XY square pyramid of five spins with a staggered mode

With Pauli matrices X, Y, Z, and no cut-off on the quanta, whose energy is the unit,
H = h + a†a + gV(a + a†), g = 0.4,
h = 0.25(Z₁ + Z₂ + Z₃ + Z₄ + Z₅) + X₁X₂ + Y₁Y₂ + X₁X₃ + Y₁Y₃ + X₁X₄ + Y₁Y₄ + X₁X₅ + Y₁Y₅ + X₂X₃ + Y₂Y₃ + X₂X₅ + Y₂Y₅ + X₃X₄ + Y₃Y₄ + X₄X₅ + Y₄Y₅,
V = X₁ − X₂ − X₃ − X₄ − X₅.
Enclose the lowest energy E.

Bounds are rounded outwards (lower ones down, upper ones up). Gaps come from the printed numbers.

h has the lowest level −5.996. With |A|² = A†A, dropping |a + gV|² leaves h − 0.16V² ≥ −6.737, where
V² = 5 − 2(X₁X₂ + X₁X₃ + X₁X₄ + X₁X₅ − X₂X₃ − X₂X₄ − X₂X₅ − X₃X₄ − X₃X₅ − X₄X₅).
The bound ignores the commutators
C = [h, V] = 0.5i(Y₁ − Y₂ − Y₃ − Y₄ − Y₅) + 2i(Y₁Z₂ − Z₁Y₂ + Y₁Z₃ − Z₁Y₃ + Y₁Z₄ − Z₁Y₄ + Y₁Z₅ − Z₁Y₅ + Y₂Z₃ + Z₂Y₃ + Y₂Z₅ + Z₂Y₅ + Y₃Z₄ + Z₃Y₄ + Y₄Z₅ + Z₄Y₅),
D = [V, C] = −Z₁ − Z₂ − Z₃ − Z₄ − Z₅ − 8(Y₁Y₂ + Z₁Z₂ + Y₁Y₃ + Z₁Z₃ + Y₁Y₄ + Z₁Z₄ + Y₁Y₅ + Z₁Z₅ + Y₂Y₃ − Z₂Z₃ + Y₂Y₅ − Z₂Z₅ + Y₃Y₄ − Z₃Z₄ + Y₄Y₅ − Z₄Z₅),
C†C = 65.25 + 8Z₁ − 2(Z₂ + Z₃ + Z₄ + Z₅) − 8(X₁X₂ + X₁X₃ + X₁X₄ + X₁X₅ − X₂X₃ − Z₂Z₃ − X₂X₅ − Z₂Z₅ − X₃X₄ − Z₃Z₄ − X₄X₅ − Z₄Z₅) + 15.5(Y₁Y₂ + Y₁Y₃ + Y₁Y₄ + Y₁Y₅) − 16(Z₁Z₂ + Z₁Z₃ + Z₁Z₄ + Z₁Z₅) + 8.5(Y₂Y₃ + Y₂Y₅ + Y₃Y₄ + Y₄Y₅) + 24.5(Y₂Y₄ + Y₃Y₅) + 24(Z₂Z₄ + Z₃Z₅) + 4(Z₁Y₂Y₃ + Z₁Y₂Y₄ + Z₁Y₂Y₅ + Z₁Y₃Y₄ + Z₁Y₃Y₅ + Z₁Y₄Y₅ − Y₂Z₃Y₄ − Z₂Y₃Y₅ − Y₂Y₄Z₅ − Y₃Z₄Y₅) − 2(Y₁Y₂Z₄ + Y₁Z₂Y₄ + Y₁Y₃Z₅ + Y₁Z₃Y₅ + Y₂Y₃Z₄ + Z₂Y₃Y₄ + Y₂Y₃Z₅ + Y₂Z₃Y₅ + Y₂Z₄Y₅ + Z₂Y₄Y₅ + Y₃Y₄Z₅ + Z₃Y₄Y₅) + 8(Y₁Y₂Z₃Z₄ + Y₁Z₂Z₃Y₄ − Z₁Y₂Y₃Z₄ − Z₁Z₂Y₃Y₄ + Y₁Z₂Y₃Z₅ + Y₁Z₂Z₃Y₅ − Z₁Y₂Y₃Z₅ − Z₁Y₂Z₃Y₅ + Y₁Y₂Z₄Z₅ + Y₁Z₂Y₄Z₅ − Z₁Y₂Z₄Y₅ − Z₁Z₂Y₄Y₅ + Y₁Y₃Z₄Z₅ + Y₁Z₃Z₄Y₅ − Z₁Y₃Y₄Z₅ − Z₁Z₃Y₄Y₅ + Y₂Y₃Z₄Z₅ + Y₂Z₃Z₄Y₅ + Z₂Y₃Y₄Z₅ + Z₂Z₃Y₄Y₅) + 16(Y₁Z₂Y₃Z₄ − Z₁Y₂Z₃Y₄ + Y₁Y₂Z₃Z₅ − Z₁Z₂Y₃Y₅ + Y₁Z₂Z₄Y₅ − Z₁Y₂Y₄Z₅ + Y₁Z₃Y₄Z₅ − Z₁Y₃Z₄Y₅ + Y₂Z₃Y₄Z₅ + Z₂Y₃Z₄Y₅).

Eigenstates have ⟨[H, Va]⟩ = ⟨(C − V)a − gV²⟩ = 0. Adding cg times this and its adjoint turns the square into |a + g(1 − c)V − gcC|², and leaves h − g²[(1 + c²)V² − c(1 − c)D + c²C†C]. Its lowest level, a lower bound on E for any c, is at least −6.623 at c = 0.03, −6.569 at 0.05, −6.512 at 0.1, −6.565 at 0.15 and −6.727 at 0.2 (near the best of eleven values tried, 9 ms in all). For c = 0.1 the operator is
h − 0.1616V² + 0.0144D − 0.0016C†C.

The adiabatic bound works with the coordinate q = (a + a†)/2 instead. The zero-point energy of an oscillator of frequency κ gives a†a ≥ (1 − κ²)q² − (1 − κ)/2, and what is left can be minimized at each q. The lowest level of h + 0.8qV is concave in q, so it lies above its chords, and its slope is at most 4 in size. At q = 0, ±0.4, …, ±2.4 it is at least −5.996, −6.195, −6.876, −7.684, −8.535, −9.411, −10.533. With κ = 0.2 the worst piece is −5.26 − 2.02q + 0.96q² − 0.4, at q ≈ 1.052, so E ≥ −6.723. A finer and wider grid gives −6.717 at κ = 0.2, and a coherent state at q = 1 gives E ≤ −6.272.

Ritz gives −6.137 with 1 quantum, −6.243 with 2, −6.344 with 4 and −6.356255 with 8. From below, E ≥ x if every 32×32 pivot Fₙ = h + n − x − (n + 1)g²VFₙ₊₁⁻¹V is positive, where a completed square shows Fₙ ≥ n/2 for large n. With that and Ritz at 27 quanta, E is in [−6.3562744, −6.3562743] (60 ms). Relative to the shift from h's level (≈ 0.360) the gaps are 106% (square), 43% (commutator) and 100% (adiabatic).

uncertified means | h | V² | D | C†C
lowest level at c = 0 | −5.62 | 6.95 | 28.10 | 93.70
at c = 0.1 | −5.56 | 7.24 | 25.39 | 93.07
Ritz state, with ⟨a†a⟩ ≈ 0.81 | −5.34 | 7.52 | 23.58 | 93.25

As g varies, with the lower bounds on the left:
g | square | commutator (c) | adiabatic (κ) | E | coherent state
0.1 | −6.016 | −6.010 (0.1) | −6.022 (0.95) | [−6.006, −6.005] | −5.995
0.2 | −6.078 | −6.055 (0.1) | −6.099 (0.8) | [−6.035, −6.034] | −5.995
0.3 | −6.266 | −6.144 (0.1) | −6.275 (0.45) | [−6.089, −6.088] | −5.995
0.4 | −6.737 | −6.512 (0.1) | −6.717 (0.2) | [−6.357, −6.356] | −6.272
0.6 | −9.907 | −9.614 (0.05) | −10.008 (0.05) | [−9.526, −9.525] | −9.509
0.8 | −16.512 | −16.341 (0.03) | −16.802 (0) | [−16.306, −16.305] | −16.299